# What squares of pair operators can't prove: 8 electrons in 6 orbitals of biacetyl

Biacetyl (C₄H₆O₂, SMILES CC(=O)C(C)=O, with its heavy atoms numbered from the left). Bond lengths in Å: C2–C4 1.54; C4–O6 1.21. We keep 8 electrons in 6 localized RHF/6-31G* orbitals, and freeze the other 38. Filled in the mean field: 1 = π(C4–O6), 2 = p(O3), 3 = p(O6), 4 = σ(C2–C4). Empty: 5 = σ*(C2–C4), 6 = π*(C4–O6).

H = Σ h_pq E_pq + ½ Σ (pq|rs) (E_pq E_rs − δ_qr E_ps), where E_pq = a†_p↑ a_q↑ + a†_p↓ a_q↓. It is defined by these rounded integrals, in units of 10 millihartree, with h_pq = h_qp and (pq|rs) = (qp|rs) = (rs|pq). Any others are zero.
h11 = −332, h22 = −256, h33 = −335, h44 = −346, h55 = −250, h66 = −290, h14 = −1, h16 = 16, h23 = −2, h24 = −3, h25 = −8, h26 = −1, h34 = 9, h35 = 4, h45 = 13, h46 = −1
(11|11) = 59, (11|22) = 18, (11|33) = 59, (11|44) = 35, (11|55) = 36, (11|66) = 52, (22|22) = 75, (22|33) = 16, (22|44) = 31, (22|55) = 33, (22|66) = 21, (33|33) = 75, (33|44) = 31, (33|55) = 33, (33|66) = 49, (44|44) = 73, (44|55) = 64, (44|66) = 44, (55|55) = 62, (55|66) = 45, (66|66) = 56
(13|13) = 3, (14|14) = 1, (15|15) = 1, (16|16) = 15, (24|24) = 1, (25|25) = 2, (34|34) = 1, (35|35) = 2, (36|36) = 1, (45|45) = 15, (46|46) = 3, (56|56) = 2
(11|16) = −9, (11|24) = −1, (11|25) = 2, (11|34) = −2, (11|35) = −4, (11|45) = −7, (22|16) = 3, (22|24) = 2, (22|25) = −7, (22|26) = −1, (22|34) = 1, (22|35) = 2, (22|45) = 5, (33|16) = −15, (33|24) = −1, (33|25) = 2, (33|34) = −2, (33|35) = −7, (33|45) = −5, (44|16) = 9, (44|24) = −1, (44|25) = 4, (44|34) = 1, (44|35) = 4, (55|16) = 8, (55|24) = −1, (55|25) = 4, (55|34) = 1, (55|35) = 4, (66|16) = 1, (66|24) = −2, (66|25) = 3, (66|34) = −1, (66|35) = −1, (66|45) = −10
(13|36) = −2, (13|56) = 1, (14|15) = −1, (14|46) = 2, (14|56) = −1, (15|46) = −1, (15|56) = 1, (16|24) = −1, (16|25) = 1, (16|35) = 4, (16|45) = −3, (24|45) = 2, (25|45) = −1, (34|45) = 2, (35|45) = 1, (46|56) = −2

Proved bounds are rounded outwards, and gaps and percentages come from the printed numbers. Means, estimates and other approximate numbers below are rounded one at a time, so a list of them can miss its exact total in the last digit, and one that shows as zero may just be small.

A lower bound L on the lowest energy E of 8 electrons is proved by writing H − L as a sum of squares |A|² = A†A, plus terms that vanish for 8 electrons. Suppose that each A is a linear combination of annihilators and products of two annihilators, or is the adjoint of one. These are the D and Q conditions on the two-electron density matrix. How high can L be? It can't exceed the mean of H under any linear rule for taking means that gives 1 the mean 1, those vanishing terms the mean 0, and each such square a nonnegative mean, even if no state has those means. The aim is to build such a rule by hand, with as low an energy as possible, and then to find a square of another type that rules it out.

## How pairs couple

The mean-field determinant Φ = |222200⟩ has the energy −2·332 − 2·256 − 2·335 − 2·346 + 59 + 75 + 75 + 73 + 4·18 + 4·59 + 4·35 + 4·16 + 4·31 + 4·31 − 2·3 − 2·1 − 2·1 − 2·1 = −1508. Let P_pp = a_p↓ a_p↑ and P_pq = a_q↓ a_p↑ + a_p↓ a_q↑ remove singlet pairs, and let R_pq = (√2 a_q↑ a_p↑, a_q↓ a_p↑ + a_q↑ a_p↓, √2 a_q↓ a_p↓) remove a triplet pair. Write P12 for P_pq with p = 1 and q = 2, and so on. Each of these operators with p ≠ q is √2 times a normalized one.

H moves a normalized pair from the filled orbitals i, j to the empty orbitals a, b with the amplitude (ia|jb) + (ib|ja) for a singlet and (ia|jb) − (ib|ja) for a triplet, except that each doubly occupied orbital brings a factor 1/√2. Where that factor occurs once, we use 0.7, which keeps the numbers rational and just shrinks that excitation by 1%.

| singlet from | to 55 | to 56 | to 66 |
| --- | --- | --- | --- |
| 11 | 1 | 0 | 15 |
| 12 | 0 | 1 | 0 |
| 13 | 0 | 4 | 0 |
| 14 | 0 | −4 | 0 |
| 22 | 2 | 0 | 0 |
| 23 | 0 | 0 | 0 |
| 24 | −1.4 | 0 | 0 |
| 33 | 2 | 0 | 1 |
| 34 | 1.4 | 0 | 0 |
| 44 | 15 | 0 | 3 |

| triplet from | to 56 |
| --- | --- |
| 12 | −1 |
| 13 | −4 |
| 14 | 2 |
| 23 | 0 |
| 24 | 0 |
| 34 | 0 |

## A density matrix that no state has

In a real state, each excitation with the amplitude t has to be paid for with a probability t² of being excited. But pair operators can't tell whether several excitations share the same probability. Choose some filled orbitals and as many empty ones, and let Ω be Φ with all the electrons of the first moved into the second. Match the pairs in the first set one-to-one with those in the second, singlets with singlets and triplets with triplets, and let χ be the sum of those pair excitations of Φ, each with the sign that lowers the energy. Then take means with
ρ = (|Φ⟩⟨Φ| + t |χ⟩⟨Φ| + t |Φ⟩⟨χ| + t² |Ω⟩⟨Ω|)/(1 + t²).
With two or more orbitals in each set, this isn't a positive operator. But if A removes two electrons, with the vectors of coefficients x on the chosen filled pairs and y on the chosen empty ones, then |AΦ| ≥ |x|, |AΩ| ≥ |y| and |⟨Aχ|AΦ⟩| ≤ |x||y|. So the mean of |A|² is at least (|x| − t|y|)²/(1 + t²) ≥ 0. The same holds if A adds two, with x and y exchanged, and operators that add or remove one electron don't see χ at all. With v = −⟨χ|H|Φ⟩, which is the sum of the sizes of the matched amplitudes with each triplet counted three times, and Δ for the energy of Ω above Φ, the mean of H lies (2tv − t²Δ)/(1 + t²) below that in Φ. The best t makes this √(Δ²/4 + v²) − Δ/2. Of the choices that empty just one orbital, the table has only the main ones.

| emptied | filled | v for the best matching | Δ | lowering |
| --- | --- | --- | --- | --- |
| 1 | 6 | 15 | 89 | 2.46 |
| 4 | 5 | 15 | 197 | 1.14 |
| 12 | 56 | 15 + 1 + 2 + 3·1 = 21 | 348 | 1.26 |
| 13 | 56 | 15 + 4 + 2 + 3·4 = 33 | 396 | 2.73 |
| 14 | 56 | 15 + 4 + 15 + 3·2 = 40 | 288 | 5.45 |
| 23 | 56 | 2 + 1 = 3 | 352 | 0.03 |
| 24 | 56 | 15 | 394 | 0.57 |
| 34 | 56 | 1 + 15 = 16 | 284 | 0.90 |

The best choice has Ω = |022022⟩ and
χ = (−P66†P11 + 0.5 P56†P14 − P55†P44 − 0.5 R56†·R14) Φ.
The best t is the unrounded lowering divided by v, so take t = 0.14. The mean of H is then −1508 − 5.5552/1.0196 ≤ −1513.44, and no proof from these squares can give a higher L.

For comparison, diagonalizing gives E ≈ −1512.48, and solving the semidefinite program shows that the best such proof gives L ≈ −1516.67 (both computed, not proved). So the true correlation energy is about 4.48, these squares allow 8.67, and ρ accounts for 23% of the difference.

## Looking for a square that it makes negative

The flaw in ρ is that one rare event, Ω, supports many excitations at once. An operator that undoes one electron's excitation can see that, because it meets every pair excitation that this electron is part of. So try squares of A + Σ c B, where A is E_ia, or the spin vector S_ia = ½ a_i† σ a_a with σ the Pauli matrices, and each B is an excitation E_bj or S_bj. Here i and j are among the orbitals that Ω empties, and a and b among those that it fills. Leaving out the factor 1/(1 + t²), the mean of |E_ia|² is 2t², from Ω, that of |E_bj|² is 2, from Φ, and that of E_ia†E_bj is t m, where m = ⟨χ|E_ai E_bj|Φ⟩. Different B have no cross terms. The best coefficients are therefore c = −t m/2, and leave (2 − Σ m²/2) t². For spin vectors, with m = ⟨χ|S_ai·S_bj|Φ⟩, each 2 becomes 1.5.

| A | m | lowest mean, divided by t² |
| --- | --- | --- |
| E16 | −2 with E61, 4 with E54 | −8.00 |
| E45 | 4 with E61, −2 with E54 | −8.00 |

The lowest mean is exactly zero for the other choices of A, which are E15, E46, S15, S16, S45 and S46.

So ρ fails the G condition. Take the square |E16 + 0.14 E61 − 0.28 E54|². Its values in Φ, between Φ and χ, and in Ω are 0.196, −1.4 and 2, so its mean is
(0.196 − 2.8 t + 2 t²)/(1 + t²) ≈ −0.15.
A square can't have a negative mean in any state, so no state, pure or mixed, has the one- and two-electron density matrices of ρ.

## What such squares add to the proof

A square can raise L only if it is negative under every rule that reaches L, and it stays useful in a tight proof only if it is nearly zero in the true ground state. These can pull apart, so beside each of the most negative ones, up to five in all, try the same operators with the coefficients that make it smallest in the ground state. The last column is the rise in the best L when that one square is allowed too (computed, not proved).

| operator to square | mean with ρ | mean in the ground state | rise in L |
| --- | --- | --- | --- |
| E16 + 0.14 E61 − 0.28 E54 | −0.154 | 0.140 | 0.00 |
| E16 + 0.16 E61 − 0.02 E54 | −0.020 | 0.007 | 0.38 |
| E45 − 0.28 E61 + 0.14 E54 | −0.154 | 0.138 | 0.01 |
| E45 − 0.02 E61 + 0.08 E54 | −0.014 | 0.001 | 0.58 |

## Result

It is proved that squares of pair operators alone can't give a bound above −1513.44 for this Hamiltonian, which is about 9.6 millihartree below the computed E. With all the squares in the last table they would give about −1515.80, and with every square of a one-electron operator (the full G condition) about −1512.71.

# The same method for 8 electrons in 6 orbitals of biacetyl with its C2–C4 bond stretched to 2.00 Å

Biacetyl (C₄H₆O₂, SMILES CC(=O)C(C)=O, with its heavy atoms numbered from the left), with its C2–C4 bond stretched from 1.54 to 2.00 Å. Bond lengths in Å: C4–O6 1.20. We keep 8 electrons in 6 localized RHF/6-31G* orbitals, and freeze the other 38. Filled in the mean field: 1 = π(C4–O6), 2 = p(O3), 3 = p(O6), 4 = σ(C2–C4). Empty: 5 = σ*(C2–C4), 6 = π*(C4–O6).

H = Σ h_pq E_pq + ½ Σ (pq|rs) (E_pq E_rs − δ_qr E_ps), where E_pq = a†_p↑ a_q↑ + a†_p↓ a_q↓. It is defined by these rounded integrals, in units of 10 millihartree, with h_pq = h_qp and (pq|rs) = (qp|rs) = (rs|pq). Any others are zero.
h11 = −323, h22 = −244, h33 = −327, h44 = −292, h55 = −250, h66 = −274, h14 = −1, h16 = 21, h23 = −3, h24 = −4, h25 = −10, h34 = 12, h35 = 9, h45 = 15, h46 = −1
(11|11) = 60, (11|22) = 16, (11|33) = 59, (11|44) = 31, (11|55) = 34, (11|66) = 52, (22|22) = 73, (22|33) = 15, (22|44) = 29, (22|55) = 32, (22|66) = 18, (33|33) = 73, (33|44) = 29, (33|55) = 32, (33|66) = 48, (44|44) = 58, (44|55) = 53, (44|66) = 39, (55|55) = 53, (55|66) = 40, (66|66) = 56
(13|13) = 3, (14|14) = 1, (15|15) = 1, (16|16) = 15, (24|24) = 1, (25|25) = 4, (34|34) = 1, (35|35) = 4, (36|36) = 1, (45|45) = 15, (46|46) = 2, (56|56) = 2
(11|16) = −10, (11|24) = −2, (11|25) = 3, (11|34) = −3, (11|35) = −6, (11|45) = −8, (22|16) = 2, (22|23) = −1, (22|24) = 2, (22|25) = −10, (22|26) = −1, (22|34) = 2, (22|35) = 3, (22|45) = 6, (33|16) = −15, (33|23) = −1, (33|24) = −2, (33|25) = 3, (33|34) = −2, (33|35) = −10, (33|45) = −6, (44|16) = 7, (44|23) = 1, (44|24) = −1, (44|25) = 5, (44|34) = 1, (44|35) = 5, (55|16) = 6, (55|23) = 1, (55|25) = 4, (55|35) = 4, (66|16) = 1, (66|24) = −3, (66|25) = 4, (66|34) = −3, (66|35) = −2, (66|45) = −11
(13|36) = −2, (13|56) = 1, (14|15) = −1, (14|46) = 1, (14|56) = −1, (15|36) = 1, (15|46) = −1, (15|56) = 1, (16|23) = 1, (16|24) = −1, (16|25) = 1, (16|35) = 6, (16|45) = −3, (24|34) = 1, (24|45) = 3, (25|45) = −1, (34|45) = 3, (35|45) = 1, (46|56) = −2

A lower bound L on the lowest energy E of 8 electrons is proved by writing H − L as a sum of squares |A|² = A†A, plus terms that vanish for 8 electrons. Suppose that each A is a linear combination of annihilators and products of two annihilators, or is the adjoint of one.

## How pairs couple

The mean-field determinant Φ = |222200⟩ has the energy −2·323 − 2·244 − 2·327 − 2·292 + 60 + 73 + 73 + 58 + 4·16 + 4·59 + 4·31 + 4·15 + 4·29 + 4·29 − 2·3 − 2·1 − 2·1 − 2·1 = −1404.

| singlet from | to 55 | to 56 | to 66 |
| --- | --- | --- | --- |
| 11 | 1 | 0 | 15 |
| 12 | 0 | 1 | 0 |
| 13 | 0 | 7 | 0 |
| 14 | 0 | −4 | 0 |
| 22 | 4 | 0 | 0 |
| 23 | 0 | 0 | 0 |
| 24 | −1.4 | 0 | 0 |
| 33 | 4 | 0 | 1 |
| 34 | 1.4 | 0 | 0 |
| 44 | 15 | 0 | 2 |

| triplet from | to 56 |
| --- | --- |
| 12 | −1 |
| 13 | −5 |
| 14 | 2 |
| 23 | 0 |
| 24 | 0 |
| 34 | 0 |

## A density matrix that no state has

Of the choices that empty just one orbital, the table has only the main ones.

| emptied | filled | v for the best matching | Δ | lowering |
| --- | --- | --- | --- | --- |
| 1 | 6 | 15 | 92 | 2.38 |
| 4 | 5 | 15 | 103 | 2.14 |
| 12 | 56 | 15 + 1 + 4 + 3·1 = 23 | 272 | 1.93 |
| 13 | 56 | 15 + 7 + 4 + 3·5 = 41 | 320 | 5.17 |
| 14 | 56 | 15 + 4 + 15 + 3·2 = 40 | 187 | 8.20 |
| 23 | 56 | 4 + 1 = 5 | 277 | 0.09 |
| 24 | 56 | 15 | 306 | 0.73 |
| 34 | 56 | 1 + 15 = 16 | 188 | 1.35 |

The best choice has Ω = |022022⟩ and
χ = (−P66†P11 + 0.5 P56†P14 − P55†P44 − 0.5 R56†·R14) Φ.
The best t is the unrounded lowering divided by v, so take t = 0.2. The mean of H is then −1404 − 8.52/1.04 ≤ −1412.19, and no proof from these squares can give a higher L.

For comparison, diagonalizing gives E ≈ −1410.20, and solving the semidefinite program shows that the best such proof gives L ≈ −1417.41 (both computed, not proved). So the true correlation energy is about 6.20, these squares allow 13.41, and ρ accounts for 28% of the difference.

## Looking for a square that it makes negative

| A | m | lowest mean, divided by t² |
| --- | --- | --- |
| E16 | −2 with E61, 4 with E54 | −8.00 |
| E45 | 4 with E61, −2 with E54 | −8.00 |

The lowest mean is exactly zero for the other choices of A, which are E15, E46, S15, S16, S45 and S46.

So ρ fails the G condition. Take the square |E16 + 0.2 E61 − 0.4 E54|². Its values in Φ, between Φ and χ, and in Ω are 0.4, −2 and 2, so its mean is
(0.4 − 4 t + 2 t²)/(1 + t²) ≈ −0.31.
A square can't have a negative mean in any state, so no state, pure or mixed, has the one- and two-electron density matrices of ρ.

## What such squares add to the proof

The last column is the rise in the best L when that one square is allowed too (computed, not proved).

| operator to square | mean with ρ | mean in the ground state | rise in L |
| --- | --- | --- | --- |
| E16 + 0.2 E61 − 0.4 E54 | −0.308 | 0.292 | 0.02 |
| E16 + 0.15 E61 − 0.03 E54 | −0.040 | 0.020 | 0.13 |
| E45 − 0.4 E61 + 0.2 E54 | −0.308 | 0.279 | 0.06 |
| E45 − 0.03 E61 + 0.15 E54 | −0.040 | 0.004 | 0.74 |

## Result

It is proved that squares of pair operators alone can't give a bound above −1412.19 for this Hamiltonian, which is about 20 millihartree below the computed E. With all the squares in the last table they would give about −1416.59, and with every square of a one-electron operator (the full G condition) about −1410.48.

# The same method for 8 electrons in 6 orbitals of biacetyl with its C2–C4 bond stretched to 2.70 Å

Biacetyl (C₄H₆O₂, SMILES CC(=O)C(C)=O, with its heavy atoms numbered from the left), with its C2–C4 bond stretched from 1.54 to 2.70 Å. Bond lengths in Å: C4–O6 1.21. We keep 8 electrons in 6 localized RHF/6-31G* orbitals, and freeze the other 38. Filled in the mean field: 1 = π(C4–O6), 2 = p(O3), 3 = p(O6), 4 = σ(C2–C4). Empty: 5 = σ*(C2–C4), 6 = π*(C4–O6).

H = Σ h_pq E_pq + ½ Σ (pq|rs) (E_pq E_rs − δ_qr E_ps), where E_pq = a†_p↑ a_q↑ + a†_p↓ a_q↓. It is defined by these rounded integrals, in units of 10 millihartree, with h_pq = h_qp and (pq|rs) = (qp|rs) = (rs|pq). Any others are zero.
h11 = −312, h22 = −229, h33 = −316, h44 = −245, h55 = −235, h66 = −257, h16 = 23, h23 = −3, h24 = −3, h25 = −9, h34 = 16, h35 = 16, h45 = 17
(11|11) = 61, (11|22) = 14, (11|33) = 58, (11|44) = 28, (11|55) = 32, (11|66) = 52, (22|22) = 70, (22|33) = 14, (22|44) = 26, (22|55) = 32, (22|66) = 16, (33|33) = 70, (33|44) = 26, (33|55) = 32, (33|66) = 47, (44|44) = 45, (44|55) = 42, (44|66) = 34, (55|55) = 43, (55|66) = 36, (66|66) = 56
(13|13) = 3, (14|14) = 1, (15|15) = 1, (16|16) = 14, (24|24) = 2, (25|25) = 6, (34|34) = 2, (35|35) = 6, (36|36) = 1, (45|45) = 14, (46|46) = 2, (56|56) = 2
(11|16) = −11, (11|24) = −3, (11|25) = 4, (11|34) = −4, (11|35) = −9, (11|45) = −9, (22|16) = 2, (22|23) = −1, (22|24) = 4, (22|25) = −13, (22|34) = 2, (22|35) = 4, (22|45) = 7, (33|16) = −14, (33|23) = −1, (33|24) = −2, (33|25) = 4, (33|34) = −4, (33|35) = −13, (33|45) = −7, (44|16) = 6, (44|23) = 1, (44|25) = 5, (44|35) = 5, (55|16) = 3, (55|23) = 1, (55|25) = 3, (55|35) = 3, (66|16) = 2, (66|24) = −4, (66|25) = 6, (66|34) = −4, (66|35) = −3, (66|45) = −13
(13|15) = −1, (13|36) = −1, (13|56) = 1, (14|46) = 1, (14|56) = −1, (15|36) = 1, (15|46) = −1, (15|56) = 1, (16|23) = 1, (16|24) = −1, (16|25) = 1, (16|34) = −1, (16|35) = 7, (16|45) = −3, (23|25) = 1, (23|35) = 1, (24|25) = −1, (24|34) = 1, (24|35) = 1, (24|45) = 4, (25|34) = −1, (25|45) = −2, (26|46) = −1, (34|35) = 1, (34|45) = 4, (35|45) = 2, (46|56) = −2

A lower bound L on the lowest energy E of 8 electrons is proved by writing H − L as a sum of squares |A|² = A†A, plus terms that vanish for 8 electrons. Suppose that each A is a linear combination of annihilators and products of two annihilators, or is the adjoint of one.

## How pairs couple

The mean-field determinant Φ = |222200⟩ has the energy −2·312 − 2·229 − 2·316 − 2·245 + 61 + 70 + 70 + 45 + 4·14 + 4·58 + 4·28 + 4·14 + 4·26 + 4·26 − 2·3 − 2·1 − 2·2 − 2·2 = −1310.

| singlet from | to 55 | to 56 | to 66 |
| --- | --- | --- | --- |
| 11 | 1 | 0 | 14 |
| 12 | 0 | 1 | 0 |
| 13 | 0 | 8 | 0 |
| 14 | 0 | −4 | 0 |
| 22 | 6 | 0 | 0 |
| 23 | 0 | 0 | 0 |
| 24 | −2.8 | 0 | −1.4 |
| 33 | 6 | 0 | 1 |
| 34 | 2.8 | 0 | 0 |
| 44 | 14 | 0 | 2 |

| triplet from | to 56 |
| --- | --- |
| 12 | −1 |
| 13 | −6 |
| 14 | 2 |
| 23 | 0 |
| 24 | 0 |
| 34 | 0 |

## A density matrix that no state has

Of the choices that empty just one orbital, the table has only the main ones.

| emptied | filled | v for the best matching | Δ | lowering |
| --- | --- | --- | --- | --- |
| 1 | 6 | 14 | 95 | 2.02 |
| 4 | 5 | 14 | 66 | 2.85 |
| 12 | 56 | 14 + 1 + 6 + 3·1 = 24 | 232 | 2.46 |
| 13 | 56 | 14 + 8 + 6 + 3·6 = 46 | 284 | 7.26 |
| 14 | 56 | 14 + 4 + 14 + 3·2 = 38 | 153 | 8.92 |
| 23 | 56 | 6 + 1 = 7 | 245 | 0.20 |
| 24 | 56 | 1.4 + 14 = 15.4 | 274 | 0.86 |
| 34 | 56 | 1 + 14 = 15 | 156 | 1.43 |

The best choice has Ω = |022022⟩ and
χ = (−P66†P11 + 0.5 P56†P14 − P55†P44 − 0.5 R56†·R14) Φ.
The best t is the unrounded lowering divided by v, so take t = 0.23. The mean of H is then −1310 − 9.3863/1.0529 ≤ −1318.91, and no proof from these squares can give a higher L.

For comparison, diagonalizing gives E ≈ −1318.03, and solving the semidefinite program shows that the best such proof gives L ≈ −1327.10 (both computed, not proved). So the true correlation energy is about 8.03, these squares allow 17.10, and ρ accounts for 9.7% of the difference.

## Looking for a square that it makes negative

| A | m | lowest mean, divided by t² |
| --- | --- | --- |
| E16 | −2 with E61, 4 with E54 | −8.00 |
| E45 | 4 with E61, −2 with E54 | −8.00 |

The lowest mean is exactly zero for the other choices of A, which are E15, E46, S15, S16, S45 and S46.

So ρ fails the G condition. Take the square |E16 + 0.23 E61 − 0.46 E54|². Its values in Φ, between Φ and χ, and in Ω are 0.529, −2.3 and 2, so its mean is
(0.529 − 4.6 t + 2 t²)/(1 + t²) ≈ −0.40.
A square can't have a negative mean in any state, so no state, pure or mixed, has the one- and two-electron density matrices of ρ.

## What such squares add to the proof

The last column is the rise in the best L when that one square is allowed too (computed, not proved).

| operator to square | mean with ρ | mean in the ground state | rise in L |
| --- | --- | --- | --- |
| E16 + 0.23 E61 − 0.46 E54 | −0.402 | 0.382 | 0.00 |
| E16 + 0.14 E61 − 0.04 E54 | −0.051 | 0.033 | 0.00 |
| E45 − 0.46 E61 + 0.23 E54 | −0.402 | 0.371 | 0.02 |
| E45 − 0.04 E61 + 0.21 E54 | −0.066 | 0.018 | 0.58 |

## Result

It is proved that squares of pair operators alone can't give a bound above −1318.91 for this Hamiltonian, which is about 8.8 millihartree below the computed E. With all the squares in the last table they would give about −1326.51, and with every square of a one-electron operator (the full G condition) about −1318.38.